Choosing N-representability conditions beyond P, Q and G: 7 electrons in 6 orbitals of the radical [NH2][GeH][Cl]

The radical ClGeH₃N (SMILES [NH2][GeH][Cl]). Bond lengths in Å: N–Ge 1.85; N–H5 1.01. We keep 7 electrons in 6 localized ROHF/def2-SVP orbitals of the doublet, and freeze the other 52. Filled in the mean field: 1 = σ(N–H5), 2 = σ(N–Ge), 3 = sp(N). Half filled: 4 = sp(Ge). Empty: 5 = σ*(N–Ge), 6 = σ*(N–H5).

H = Σ h_pq E_pq + ½ Σ (pq|rs)(E_pq E_rs − δ_qr E_ps), where E_pq = a_p†a_q + b_p†b_q, and a and b annihilate up and down electrons. Our bounds are for this finite model, defined by these rounded integrals, with h_pq = h_qp, (pq|rs) = (qp|rs) = (rs|pq) and all others zero. Repulsion integrals under 15 were replaced by their mean field. All energies are in millihartree.
h11 = −3672, h22 = −3490, h33 = −3332, h44 = −1859, h55 = −2259, h66 = −2592, h12 = −198, h13 = −145, h14 = 2, h15 = −36, h16 = −510, h23 = −215, h24 = 297, h25 = −513, h26 = −15, h34 = −257, h35 = −116, h36 = −12, h45 = 304, h46 = 1, h56 = −12
(11|11) = 763, (11|22) = 463, (11|33) = 507, (11|44) = 227, (11|55) = 353, (11|66) = 676, (22|22) = 643, (22|33) = 504, (22|44) = 300, (22|55) = 467, (22|66) = 439, (33|33) = 653, (33|44) = 252, (33|55) = 394, (33|66) = 482, (44|44) = 382, (44|55) = 311, (44|66) = 216, (55|55) = 407, (55|66) = 339, (66|66) = 665
(12|12) = 26, (13|13) = 35, (16|16) = 165, (23|23) = 44, (24|24) = 27, (25|25) = 101, (26|26) = 21, (34|34) = 29, (35|35) = 22, (36|36) = 27, (45|45) = 32
(11|12) = 28, (11|13) = 16, (11|16) = 50, (11|24) = −66, (11|25) = 111, (11|26) = 23, (11|34) = 71, (11|36) = 27, (11|45) = −57, (22|12) = 28, (22|15) = 18, (22|16) = 110, (22|23) = 35, (22|24) = −64, (22|25) = 95, (22|34) = 31, (22|35) = 38, (22|36) = −21, (22|45) = −66, (33|13) = 32, (33|16) = 126, (33|23) = 49, (33|24) = −61, (33|25) = 116, (33|26) = −16, (33|34) = 81, (33|35) = 40, (33|45) = −48, (33|56) = −20, (44|16) = 29, (44|24) = 23, (44|25) = −19, (44|34) = −30, (55|16) = 77, (55|23) = 27, (55|24) = −27, (55|25) = 39, (55|35) = 23, (55|45) = −27, (66|12) = 16, (66|24) = −61, (66|25) = 108, (66|26) = 15, (66|34) = 64, (66|35) = 19, (66|36) = 20, (66|45) = −52
(12|26) = 18, (13|36) = 23, (16|24) = −24, (16|25) = 52, (16|34) = 23, (16|45) = −17, (23|35) = 18, (24|25) = −42, (24|34) = −20, (25|34) = 33, (25|35) = 15, (25|45) = −19

How cheaply can we bound the energy E of the lowest doublet to within 0.3? The variational 2-RDM (two-electron reduced density matrix) lower bound, or bootstrap, is a semidefinite program. Its unknowns are the one- and two-body moments (expectation values), and it minimizes ⟨H⟩ under conditions that the true state meets. The moments that it finds, the minimizer, need not be those of any state. They can be taken real, and averaged over spin rotations. For an open shell, averaging over rotations makes the program smaller but the bound weaker. We start with the sum rules ⟨N⟩ = 7, ⟨E_pq N⟩ = 7⟨E_pq⟩ and ⟨S²⟩ = ¾, and with ⟨O†O⟩ ≥ 0 for every O that removes two electrons (the P condition), adds two (Q) or moves one (G). At each step we try further conditions, going on to larger ones, up to a limit, if none gains much. We shortlist them by their results, and from that list keep the cheapest that meets the target, or else the cheapest that gains at least two thirds as much as the best.

For orbital 1, say, α1 = a1†a1, β1 = b1†b1, α1′ = 1 − α1, n1 = E11, m1 = 2 − n1, q1 = n1 − 1, S1 is its spin, and z1, s1 and d1 project on zero, single and double occupation. A configuration lists the number of electrons in each orbital. The upper bound comes from a trial state, here the lowest doublet eigenvector, at −13632.476. Its main configurations, with their weights rounded down, are 222100 97.9%, 022102 0.71%, 202120 0.44%, 112111 0.20%, 211210 0.18%, 202210 0.15%. Numbers are computed in floating point unless they are called proved. Proved bounds are rounded outwards. Unproved energies and gains can be off by 1 in their last digit, as we round them so that they add up. Working uses the printed numbers, an expectation value given without working uses the unrounded moments, and a 0 may be a small number rounded.

Step 1. P, Q and G give −13635.033, which leaves a gap of 2.557. We show a few of the moments, rounded, in units of 10⁻⁴. We mostly pick ones that differ a lot from the trial state's, or that a test below depends on.
moment | meaning | trial state | minimizer
m1n6 | holes in σ(N–H5) times electrons in σ*(N–H5) | 326 | 354
n5n6 | electrons in σ*(N–Ge) times electrons in σ*(N–H5) | 27 | 120
S1·S4 | spin correlation of σ(N–H5) and sp(Ge) | 0 | 24
S2·S4 | spin correlation of σ(N–Ge) and sp(Ge) | 0 | 20
S4·S5 | spin correlation of sp(Ge) and σ*(N–Ge) | 0 | −17
E63² | a pair from sp(N) to σ*(N–H5) | −308 | −593
E42E52 | electrons from σ(N–Ge) to sp(Ge) and from σ(N–Ge) to σ*(N–Ge) | 389 | 496
Against the trial state, the minimizer changes the terms of H that move no electrons by +4.39. Among the others, it saves most on moving two electrons from σ(N–Ge) to sp(Ge) and σ*(N–Ge) (−0.90), then a pair from sp(N) to σ*(N–H5) (−0.77), then two electrons from σ(N–Ge) and sp(N) to sp(Ge) and σ*(N–Ge) (−0.72).

Erdahl's T1 condition is ⟨O†O + OO†⟩ ≥ 0 for any sum O of products of three annihilators. The three-body terms cancel. T2 is like T1, but for products of a creator followed by two annihilators. The negative eigenvalues of the whole T1 matrix, over spin orbitals, add up to −561 in those units, with most weight on products of the orbitals 126 (16%), 445 (11%), 245 (11%) and 146 (7%). Those of T2 add up to −2397, led by 5†16 (6%), 5†25 (4%), 2†25 (3%) and 6†25 (3%).

To find the numbered tests, we scan thousands of simple inequalities at the minimizer, and pick a few that it breaks, favouring short ones with a large estimated gain.

(1) An odd number of electrons in σ(N–H5), σ*(N–Ge) and σ*(N–H5) leaves a net spin. With Y = m1 + n5 − n6 − 1 and T = S1 + S5 + S6, Y + 2Tz is odd, so its square is at least 1, and averaging over rotations gives 3Y² + 4T² ≥ 3.
⟨Y²⟩ = ⟨1 − m1 − n5 + 3 n6 + 2 z1 + 2 d5 + 2 d6 + 2 m1n5 − 2 m1n6 − 2 n5n6⟩ = 10000 − 199 − 194 + 3(206) + 2(76) + 2(69) + 2(90) + 2(53) − 2(354) − 2(120) = 9853
⟨T²⟩ = ⟨¾ s1 + ¾ s5 + ¾ s6 + 2 S1·S5 + 2 S1·S6 + 2 S5·S6⟩ = ¾(48) + ¾(56) + ¾(26) + 2(−4) + 2(−24) + 2(4) = 49.5
⟨3Y² + 4T² − 3⟩ = 3(9853) + 4(49.5) − 30000 = −243, which is impossible. The trial state gives 117. Mixing in 243/360 ≈ 68% of the trial state would repair it, so alone it can close at most that much of the gap.

(2) While sp(Ge) holds one electron, the other orbitals have spin 0 or 1, to make ½ in all. Then S4·S = ½(S² + S4² − (S − S4)²) is ¾ or −¼. So S4·S ≤ ¾ s4.
⟨S4·S⟩ = ⟨¾ s4 + S1·S4 + S2·S4 + S3·S4 + S4·S5 + S4·S6⟩ = ¾(9923) + 24 + 20 + (−11) + (−17) + 1 ≈ 7459
⟨¾ s4 − S4·S⟩ = ¾(9923) − 7459 = −16.75, which is impossible. The trial state gives 0.9.

T2′ extends T2 by letting each of its two squares add its own single annihilators, on any of the same orbitals, to O. Braces limit O to some orbitals. Three sets in braces give the orbitals for each of O's three factors. Doublet or quartet limits O to that spin. We can ask that a few orbitals have a positive reduced density matrix, with only the electron numbers and spins that the other orbitals can complete. Its higher moments are new unknowns, shared with any other condition on those orbitals.
A condition's cost is its number of Lagrange multipliers: one for an equation or inequality, and r(r + 1)/2 for each spin block with r rows, which makes 2034 for P, Q and G. Its least eigenvalue is that of its matrix at the current minimizer, in the moments' units, with a row for each distinct product of operators. Its gain is the rise in the bound when we add it and solve again. A density matrix has a row for each allowed state. Higher moments are chosen to make the least eigenvalue as large as possible, even where kept conditions share them.
To search for good orbitals for a type of condition, we estimate the gains of many choices, solve with up to three of the most promising, and list the best. Other candidates may just take the orbitals of a numbered test. In all we solve with 15 conditions, and list 8.
condition | cost | least eigenvalue | gain
(2) alone | 1 | – | 0.080
(1) alone | 1 | – | 0.176
(2) for every choice of orbitals | 6 | – | 0.080
T1 on {2,4,5} | 37 | −21 | 0.225
quartet T2 on {2,5}†{1,5,6}{2,5,6} | 78 | −12 | 0.266
density matrix of {1,5,6} | 104 | −2.0 | 0.556
quartet T2 on {1,2,5,6} | 300 | −20 | 0.617
T2′ on {5,6}†{1,3}{5,6} | 336 | −14 | 0.416
We keep the density matrix of {1,5,6}, and the gap falls to 2.001.

Step 2.
moment | meaning | trial state | minimizer
m2n5 | holes in σ(N–Ge) times electrons in σ*(N–Ge) | 262 | 313
m3n6 | holes in sp(N) times electrons in σ*(N–H5) | 18 | 76
S1·S4 | spin correlation of σ(N–H5) and sp(Ge) | 0 | 15
E54n5 | an electron from sp(Ge) to σ*(N–Ge), times electrons in σ*(N–Ge) | −28 | −4
E42E52 | electrons from σ(N–Ge) to sp(Ge) and from σ(N–Ge) to σ*(N–Ge) | 389 | 510

The negative eigenvalues of T1 add up to −424, led by 245 (13%), 445 (9%), 136 (7%) and 126 (6%). Those of T2 add up to −1834, led by 5†25 (6%), 2†25 (3%), 4†25 (3%) and 2†24 (3%).

(3) This tests the amplitude for moving an electron from σ(N–Ge) to σ*(N–Ge) with the T1 operators u = a2b4a5, v = a2a5b5 and w = a4a5b5, writing (u,v) for ⟨u†v + vu†⟩.
(u,u) = ⟨α2β4α5 + α2′β4′α5′⟩ = ⟨¼ m2 + ¼ n5 − ¼ m2q4 − ¼ m2n5 + ¼ q4n5 − ⅓ S2·S4 + ⅓ S2·S5 − ⅓ S4·S5⟩ = ¼(194) + ¼(189) − ¼(51) − ¼(313) + ¼(17) − ⅓(13) + ⅓(−30) − ⅓(−8) ≈ −2.7, which is already impossible
(v,v) = ⟨α2α5β5 + α2′α5′β5′⟩ = ⟨½ m2 + d5 − ½ m2n5⟩ = ½(194) + 71 − ½(313) = 11.5
(w,w) = ⟨α4α5β5 + α4′α5′β5′⟩ = ⟨½ − ½ q4 − ½ n5 + d5 + ½ q4n5⟩ = 5000 − ½(57) − ½(189) + 71 + ½(17) = 4956.5
(u,v) = ⟨b5†b4α2′ − b5†b4α5⟩ = ⟨−½ E54n5 + ⅓ E54m2 − ⅙ E52E24⟩ = −½(−4) + ⅓(−54) − ⅙(−38) ≈ −9.7
(u,w) = ⟨−a4†b5†b4a2⟩ = ⟨−⅙ E52 − ⅙ E52q4 − ⅓ E42E54⟩ = −⅙(−79) − ⅙(26) − ⅓(391) = −121.5
(v,w) = ⟨−a4†a2 + a4†a2α5 + a4†a2β5⟩ = ⟨−½ E42 + ½ E42n5⟩ = −½(81) + ½(−4) = −42.5
For O = 20u + 9v + w, (O,O) = 400(−2.7) + 81(11.5) + 4956.5 + 360(−9.7) + 40(−121.5) + 18(−42.5) = −4309, which is impossible. The trial state gives 5246.

(4) An odd number of electrons in σ(N–Ge) and σ*(N–Ge) leaves a net spin. With Y = m2 − 2 q4 − n5 + 1 and T = S2 + S5, Y + 2Tz is odd, so 3Y² + 4T² ≥ 3.
⟨Y²⟩ = ⟨5 + 3 m2 − 4 q4 − n5 + 2 z2 − 4 s4 + 2 d5 − 4 m2q4 − 2 m2n5 + 4 q4n5⟩ = 50000 + 3(194) − 4(57) − 189 + 2(74) − 4(9933) + 2(71) − 4(51) − 2(313) + 4(17) = 9961
⟨T²⟩ = ⟨¾ s2 + ¾ s5 + 2 S2·S5⟩ = ¾(45) + ¾(47) + 2(−30) = 9
⟨3Y² + 4T² − 3⟩ = 3(9961) + 4(9) − 30000 = −81, which is impossible. The trial state gives 106.

We solve with 13 conditions, and list 7.
condition | cost | least eigenvalue | gain
(4) for every choice of orbitals | 60 | – | 0.011
T2′ on {2,4,5}†{2}{5} | 84 | −2.1 | 0.006
quartet T2 on {1,6}†{1,6}{2,3,5,6} | 105 | −4.5 | 0.045
(3) for every choice of orbitals | 120 | – | 0.042
T1 on {2,4}{2,5}{3,4,5} | 130 | −27 | 0.489
T1 on {2,3,4,5} | 220 | −28 | 0.522
density matrices of {1,3,6}, {2,3,5} and {2,4,5} | 312 | −2.4 | 0.445
We keep T1 on {2,4}{2,5}{3,4,5}, and the gap falls to 1.512.

Step 3.
moment | meaning | trial state | minimizer
d6 | σ*(N–H5) doubly occupied | 78 | 86
m3n6 | holes in sp(N) times electrons in σ*(N–H5) | 18 | 59
S1·S4 | spin correlation of σ(N–H5) and sp(Ge) | 0 | 15
S4·S6 | spin correlation of sp(Ge) and σ*(N–H5) | 0 | 4
E63² | a pair from sp(N) to σ*(N–H5) | −308 | −522

The negative eigenvalues of T1 add up to −263, led by 146 (12%), 126 (8%), 136 (8%) and 356 (8%). Those of T2 add up to −1267, led by 2†36 (4%), 3†12 (4%), 1†35 (3%) and 5†16 (3%).

(5) Let T = S3 + S4, the spin of sp(N) and sp(Ge), and R = S − T. They must couple to spin ½, so T·S = ½(S² + T² − R²) is 0 if T² = 0, and otherwise has these ranges: T² = ¾, −¼ to ¾; T² = 2, −½ to 1. So T² − T·S ≥ 0.
⟨T·R⟩ = ⟨S1·S3 + S2·S3 + S3·S5 + S3·S6 + S1·S4 + S2·S4 + S4·S5 + S4·S6⟩ = −1 + (−5) + 3 + (−2) + 15 + 1 + (−5) + 4 = 10
With T·S = T² + T·R, ⟨T² − T·S⟩ = ⟨−T·R⟩ = −10, which is impossible. The trial state gives 2. So alone it can close at most 10/12 ≈ 83% of the gap.

(6) An odd number of electrons in sp(Ge) leaves a net spin. With Y = q4 and T = 2 S1 − S4 + 2 S6, Y + 2Tz is odd, so 3Y² + 4T² ≥ 3.
⟨Y²⟩ = ⟨1 − s4⟩ = 10000 − 9934 = 66
⟨T²⟩ = ⟨3 s1 + ¾ s4 + 3 s6 − 4 S1·S4 + 8 S1·S6 − 4 S4·S6⟩ = 3(42) + ¾(9934) + 3(34) − 4(15) + 8(−24) − 4(4) = 7410.5
⟨3Y² + 4T² − 3⟩ = 3(66) + 4(7410.5) − 30000 = −160, which is impossible. The trial state gives 49. So alone it can close at most 160/209 ≈ 77% of the gap.

We solve with 31 conditions, and list 12. From a long list like this one we also drop some at random, but never the best of all.
condition | cost | least eigenvalue | gain
(6) alone | 1 | – | 0.012
(5) alone | 1 | – | 0.021
(6) for every choice of orbitals | 60 | – | 0.012
T1 on {2,3,4,5} | 220 | −3.5 | 0.033
T1 on {1,3}{3,6}{1,4,5,6} | 281 | −12 | 0.098
quartet T2 on {1,2,5,6} | 300 | −9.6 | 0.103
density matrices of {1,3,6}, {1,4,6} and {2,4,5} | 312 | −1.2 | 0.186
T2′ on {1,3,6} | 606 | −3.6 | 0.044
T2′ on {1,2,3,6}†{1,6}{3,6} | 744 | −2.4 | 0.084
T1 on {1,2,3,5,6} | 875 | −7.8 | 0.279
T1 on {1,5,6}{1,3,5,6}{2,3,4,5,6} | 1411 | −19 | 0.360
density matrices of {1,2,3,6} and {2,3,4,5} | 1692 | −0.23 | 0.702
The last addition has cut the gain of T1 on {2,3,4,5} from 0.522 to 0.033. We keep the density matrices of {1,2,3,6} and {2,3,4,5}, and the gap falls to 0.810.

Step 4.
moment | meaning | trial state | minimizer
m2n5 | holes in σ(N–Ge) times electrons in σ*(N–Ge) | 262 | 280
S1·S4 | spin correlation of σ(N–H5) and sp(Ge) | 0 | −10
S4·S6 | spin correlation of sp(Ge) and σ*(N–H5) | 0 | 18
E65 | an electron from σ*(N–Ge) to σ*(N–H5) | −5 | 10
E61² | a pair from σ(N–H5) to σ*(N–H5) | −1692 | −1722
Against the trial state, the minimizer changes the terms of H that move no electrons by +2.14. Among the others, it saves most on moving a pair from σ(N–H5) to σ*(N–H5) (−0.48), then a pair from σ(N–Ge) to σ*(N–Ge) (−0.35), then an electron from σ(N–H5) to σ(N–Ge) (−0.28).

The negative eigenvalues of T1 add up to −223, led by 146 (14%), 125 (10%), 126 (10%) and 235 (7%). Those of T2 add up to −746, led by 6†46 (5%), 6†25 (5%), 5†16 (5%) and 4†16 (4%).

(7) This tests the amplitude for moving an electron from σ*(N–Ge) to σ*(N–H5) with the T1 operators u = a1a2a5 and v = a1a2a6.
(u,u) = ⟨α1α2α5 + α1′α2′α5′⟩ = ⟨½ n5 + ¼ m1m2 − ¼ m1n5 − ¼ m2n5 + ⅓ S1·S2 + ⅓ S1·S5 + ⅓ S2·S5⟩ = ½(175) + ¼(43) − ¼(46) − ¼(280) + ⅓(−3) + ⅓(−3) + ⅓(−32) ≈ 4.1
(v,v) = ⟨α1α2α6 + α1′α2′α6′⟩ = ⟨½ n6 + ¼ m1m2 − ¼ m1n6 − ¼ m2n6 + ⅓ S1·S2 + ⅓ S1·S6 + ⅓ S2·S6⟩ = ½(200) + ¼(43) − ¼(339) − ¼(50) + ⅓(−3) + ⅓(−25) + ⅓(−1) ≈ 3.8
(u,v) = ⟨a6†a5 − a6†a5α1′ − a6†a5α2′⟩ = ⟨½ E65 − ⅙ E65m1 − ⅙ E65m2 − ⅙ E61E15 − ⅙ E62E25⟩ = ½(10) − ⅙(−3) − ⅙(−9) − ⅙(−7) − ⅙(−11) = 10
For O = u − v, (O,O) = 4.1 + 3.8 − 2(10) = −12.1, which is impossible. The trial state gives 8.1.

We solve with 12 conditions, and list 8.
condition | cost | least eigenvalue | gain
(7) with any coefficients | 3 | −6.0 | 0.033
T1 on {1,2,5,6} | 220 | −6.2 | 0.035
quartet T2 on {1,2,5,6} | 300 | −7.7 | 0.064
T1 on {1,2,3,5,6} | 875 | −6.6 | 0.092
T1 on {1,3,6}{3,5,6}{1,2,4,5,6} | 1312 | −17 | 0.119
T1 on {1,5,6}{1,3,5,6}{2,3,4,5,6} | 1411 | −17 | 0.133
all of T1 | 2695 | −20 | 0.230
T2 on {1,2,5,6}†{1,5,6}{1,2,4,5,6} | 4236 | −16 | 0.136
We keep all of T1, and the gap falls to 0.580.

Step 5.
moment | meaning | trial state | minimizer
m1n5 | holes in σ(N–H5) times electrons in σ*(N–Ge) | 30 | 42
m2n6 | holes in σ(N–Ge) times electrons in σ*(N–H5) | 34 | 49
n5n6 | electrons in σ*(N–Ge) times electrons in σ*(N–H5) | 27 | 44
E52² | a pair from σ(N–Ge) to σ*(N–Ge) | −1325 | −1348
E61² | a pair from σ(N–H5) to σ*(N–H5) | −1692 | −1714

The negative eigenvalues of T2 add up to −151, led by 6†16 (8%), 1†16 (5%), 2†25 (5%) and 3†25 (3%).

condition | cost | least eigenvalue | gain
density matrices of {1,2,4}, {1,2,5}, {1,3,4} and {1,4,6} | 416 | −0.11 | 0.010
quartet T2 | 4095 | −2.0 | 0.096
T2 on {1,2,5,6}†{1,5,6}{1,2,4,5,6} | 4236 | −1.7 | 0.022
T2 on {1,2,3,4,5,6}†{1,2,3,5,6}{1,2,3,5,6} | 13155 | −4.4 | 0.112
all of T2 | 27531 | −8.1 | 0.358
We keep all of T2, and the gap falls to 0.222.

These five additions cost 32152, and meet the target. Leaving out each addition in turn would lose 0.000, 0.000, 0.061, 0.005 and 0.358. So all of T1, the costliest that the target can spare, could now be dropped, which would save 2695 and leave a gap of 0.227. For comparison, P, Q and G would leave 0.838 with all of T1 at a cost of 2695, or 0.073 with all of T2′ at a cost of 30201.

For the member of the multiplet with Sz = S, which S₊ annihilates, instead of the average over rotations, P, Q and G alone would cost 5772 and leave an energy gap of 1.152.

For the conditions that we kept, the Lagrange multipliers write H as a constant plus terms with nonnegative expectation values (a sum-of-squares certificate, too long to print). Rounding them and the trial state, checking in exact arithmetic and rounding the result outwards proves −13632.698 ≤ E ≤ −13632.475.
Evaluating the certificate in the trial state shows where the remaining gap is, rounded so as to add up: 0.004 in P, 0.010 in Q, 0.050 in G, 0.025 in the density matrices of {1,2,3,6} and {2,3,4,5}, 0.004 in all of T1 and 0.129 in all of T2. The other conditions have under 0.001 each.